Density-matrix bounds for HBeAlH₂ as the orbital space grows

The model geometry is planar C2v, with these bond lengths in Å: Be–Al 2.35; Be–H1 1.36; Al–H2, Al–H3 1.60. Angles: Al–Be–H1 180°, H2–Al–Be 123°. H(M) is the Coulomb Hamiltonian of 8 electrons in the 4 highest filled orbitals of restricted Hartree–Fock/cc-pVDZ and the first M − 4 of their MP2 natural virtual orbitals, with 6 inner orbitals (4 a₁, 1 b₁, 1 b₂) kept full. This finite model is defined by its integrals in double precision, and its lower bounds say nothing about the continuum.

Orbitals (C2v labels; main atomic weights):
1 (a₁): σ(Be–Al, Al–H); Al 3s 50%, H2/H3 1s 41%
2 (a₁): σ(Be–H1); H1 1s 61%, Be 2s 29%
3 (b₂): σ(Al–H); H2/H3 1s 62%, Al 3p 37%
4 (a₁): σ(Be–Al); Al 3p 47%, Be 2p 13%, H2/H3 1s 11%
5 (b₂): σ*(Al–H); Al 3p 47%, H2/H3 1s 26%, non-valence 12%
6 (a₁): σ*(Be–Al, Al–H); Al 3s 42%, H2/H3 1s 31%
7 (b₁): π(Be–Al); Al 3p 43%, Be 2p 31%, non-valence 26%
8 (a₁): σ*(Be–Al, Be–H1); Be 2s 34%, Al 3p 34%
9 (a₁): σ*(Be–Al, Be–H1); Be 2p 52%, Al 3p 8%, non-valence 31%
10 (b₁): π*(Be–Al); Be 2p 38%, Al 3p 36%, non-valence 26%
11 (b₂): mixed; Be 2p 59%, Al 3p 8%, non-valence 25%

E(M) is its lowest singlet eigenvalue, in millihartree (mEh) from the Hartree–Fock determinant Φ, at −258.2516 hartree. How tight are the lower bounds at M = 5, 7, 8, 9 and 11, and does a bound for one space hold in the next?

Energy bounds are rounded outwards (lower ones down, upper ones up), and the tabulated MP2, CCSD and CCSD(T) energies towards E. The gaps and percentages that follow come from the printed numbers, and are rounded up where marked ≤.

⟨H⟩ is linear in the one- and two-electron density matrices (the moments), so its minimum under conditions that every state obeys is a lower bound, here certified in interval arithmetic. The minimizing moments are called the optimum. With annihilators a, occupations n = a†a and their total N, ⟨B†B⟩ ≥ 0 for any linear combination B of monomials aa (D), a†a† (Q) or a†a (G). For aaa (T1) or a†aa (T2), the three-electron terms cancel in ⟨B†B + BB†⟩ ≥ 0. The moments are spin-invariant, and obey the sum rules ⟨X(N − 8)⟩ = ⟨XS_z⟩ = 0 for X = 1 or a†a.

The MP2 occupations of orbitals 5 to 11 are 0.015, 0.013, 0.013, 0.0094, 0.0084, 0.0058, 0.0058. Full CI gives the trial states Ψ, which are numerically exact.
M | determinants | totally symmetric singlet functions | distinct moments | E ≤
5 | C(5,4)² = 25 | 9 | 106 | −6.7212
7 | C(7,4)² = 1,225 | 152 | 245 | −29.2228
8 | C(8,4)² = 4,900 | 520 | 421 | −38.9035
9 | C(9,4)² = 15,876 | 1,540 | 690 | −50.2879
11 | C(11,4)² = 108,900 | 8,538 | 1,225 | −60.36

Lower bounds, each with its gap over the correlation energy −E(M) and its seconds (– was not run):
M | DQ | DQG | DQG+T1 | DQG+T1+T2
5 | −6.7213 (≤ 0.0015%, 0.02) | −6.7213 (≤ 0.0015%, 0.03) | −6.7213 (≤ 0.0015%, 0.05) | −6.7213 (≤ 0.0015%, 0.1)
7 | −44.08 (51%, 0.04) | −31.39 (7.4%, 0.09) | −29.849 (2.1%, 0.1) | −29.2372 (0.049%, 0.9)
8 | −84.4 (117%, 0.1) | −47.89 (23%, 0.2) | −41.22 (6.0%, 0.4) | −38.9950 (0.24%, 2.5)
9 | −214.2 (326%, 0.2) | −63.77 (27%, 0.4) | −53.17 (5.7%, 1) | −50.4636 (0.35%, 8.1)
11 | −407 (574%, 0.9) | −79.64 (32%, 1.3) | −70.19 (16%, 3.1) | –
At M = 5 there are only two holes, for which Q is exact.

At M = 7 (moments are uncertified), the DQG optimum violates T1, for example on orbitals 1 [σ(Be–Al, Al–H)], 4 [σ(Be–Al)], 5 [σ*(Al–H)] and 7 [π(Be–Al)]. Take B₁ = a₇↑a₅↑a₁↓ and B₂ = a₇↑a₅↑a₄↓ (braces are anticommutators).
rounded mean of | Ψ | DQG
{B₁†, B₁} = n₁↓n₅↑n₇↑ + (1−n₁↓)(1−n₅↑)(1−n₇↑) = 1 − n₁↓ − n₅↑ − n₇↑ + n₁↓n₅↑ + n₁↓n₇↑ + n₅↑n₇↑ | 0.0018 | 0.0032
{B₂†, B₂} = n₄↓n₅↑n₇↑ + (1−n₄↓)(1−n₅↑)(1−n₇↑) | 0.0016 | 0.0004
{B₁†, B₂} = [n₅↑n₇↑ − (1−n₅↑)(1−n₇↑)]a†₁↓a₄↓ = −(1 − n₅↑ − n₇↑)a†₁↓a₄↓ | −0.0011 | −0.0034
In the last column the cross term's size exceeds the Cauchy–Schwarz limit √(0.0032×0.0004) = 0.0011. For B = B₁ + B₂, ⟨B†B + BB†⟩ = 0.0032 + 0.0004 − 2×0.0034 = −0.0032, against 0.0012 in Ψ. Alone, this 2×2 block gives E ≥ −31.123, closing 12% of the gap.

At M = 7, the DQG optimum violates T2, for example on orbitals 3 [σ(Al–H)], 4 [σ(Be–Al)] and 7 [π(Be–Al)]. Take B₁ = a†₇↓a₄↑a₃↑, B₂ = a†₄↓a₇↑a₃↑ and B₃ = a†₃↓a₇↑a₄↑.
rounded mean of | Ψ | DQG
{B₁†, B₁} = n₃↑n₄↑(1−n₇↓) + (1−n₃↑)(1−n₄↑)n₇↓ = n₇↓ + n₃↑n₄↑ − n₃↑n₇↓ − n₄↑n₇↓ | 0.9653 | 0.9689
{B₂†, B₂} = n₃↑(1−n₄↓)n₇↑ + (1−n₃↑)n₄↓(1−n₇↑) | 0.0228 | 0.0187
{B₃†, B₃} = (1−n₃↓)n₄↑n₇↑ + n₃↓(1−n₄↑)(1−n₇↑) | 0.0058 | 0.0037
{B₁†, B₂} = −[n₃↑ + (1−n₃↑)]a†₄↑a†₄↓a₇↓a₇↑ = −a†₄↑a†₄↓a₇↓a₇↑ | 0.1158 | 0.1232
{B₁†, B₃} = [n₄↑ + (1−n₄↑)]a†₃↑a†₃↓a₇↓a₇↑ = a†₃↑a†₃↓a₇↓a₇↑ | −0.0006 | 0.0074
{B₂†, B₃} = −[n₇↑ + (1−n₇↑)]a†₃↑a†₃↓a₄↓a₄↑ = −a†₃↑a†₃↓a₄↓a₄↑ | −0.0042 | −0.0042
For B = B₁ − 6B₂ − 6B₃, the last column gives ⟨B†B + BB†⟩ = 0.9689 + 36×0.0187 + 36×0.0037 − 12×0.1232 − 12×0.0074 − 72×0.0042 = −0.0943, against 0.3101 in Ψ. Alone, this 3×3 block gives E ≥ −31.36, closing 1.4% of the gap.

At M = 8, the DQG optimum violates T1, for example on orbitals 2 [σ(Be–H1)], 3 [σ(Al–H)] and 8 [σ*(Be–Al, Be–H1)]. For B = a₈↑a₃↑a₂↓, {B†, B} = n₂↓n₃↑n₈↑ + (1−n₂↓)(1−n₃↑)(1−n₈↑) = 1 − n₂↓ − n₃↑ − n₈↑ + n₂↓n₃↑ + n₂↓n₈↑ + n₃↑n₈↑ has the mean 0.0020 in Ψ, but −0.0009 in that optimum. Alone, this inequality gains next to nothing.

At M = 8, the DQG optimum violates T2, for example on orbitals 3 [σ(Al–H)], 5 [σ*(Al–H)] and 7 [π(Be–Al)]. Take B₁ = a†₅↓a₇↑a₃↑ and B₂ = a†₇↓a₅↑a₃↑.
rounded mean of | Ψ | DQG
{B₁†, B₁} = n₃↑(1−n₅↓)n₇↑ + (1−n₃↑)n₅↓(1−n₇↑) = n₅↓ − n₃↑n₅↓ + n₃↑n₇↑ − n₅↓n₇↑ | 0.0243 | 0.0280
{B₂†, B₂} = n₃↑n₅↑(1−n₇↓) + (1−n₃↑)(1−n₅↑)n₇↓ | 0.0074 | 0.0026
{B₁†, B₂} = −[n₃↑ + (1−n₃↑)]a†₇↑a†₇↓a₅↓a₅↑ = −a†₇↑a†₇↓a₅↓a₅↑ | −0.0104 | −0.0123
In the last column the cross term's size exceeds the Cauchy–Schwarz limit √(0.0280×0.0026) = 0.0085. For B = B₁ + 2B₂, ⟨B†B + BB†⟩ = 0.0280 + 4×0.0026 − 4×0.0123 = −0.0108, against 0.0123 in Ψ. Alone, this 2×2 block gains next to nothing.

The best bounds enclose the fall in E at each step. The last two columns name the first trial state that lies below the smaller space's lower bound.
step | at least | at most | undercuts DQG | undercuts DQ
5 → 7 | −6.7213 − (−29.2228) = 22.5015 | −6.7212 − (−29.2372) = 22.516 | M = 7 | M = 7
7 → 8 | −29.2372 − (−38.9035) = 9.6663 | −29.2228 − (−38.9950) = 9.7722 | M = 8 | M = 9
8 → 9 | −38.9950 − (−50.2879) = 11.2929 | −38.9035 − (−50.4636) = 11.5601 | M = 9 | none here
9 → 11 | −50.4636 − (−60.36) = 9.8964 | −50.2879 − (−70.19) = 19.9021 | none here | none here
So a bound does not carry over: the best one for M = 5, 7, 8 or 9 is provably false in the next space.

Floating-point approximations, and the side of E(M) on which the bounds put them:
M | MP2 | CCSD | CCSD(T)
5 | −4.7 above | −6.7212 undecided | −6.7212 undecided
7 | −18.5 above | −29.154 above | −29.185 above
8 | −25.3 above | −38.67 above | −38.817 above
9 | −33.3 above | −49.77 above | −50.111 above
11 | −40.6 above | −59.69 above | −60.14 above
With all 37 virtual orbitals, MP2 gives −105.7.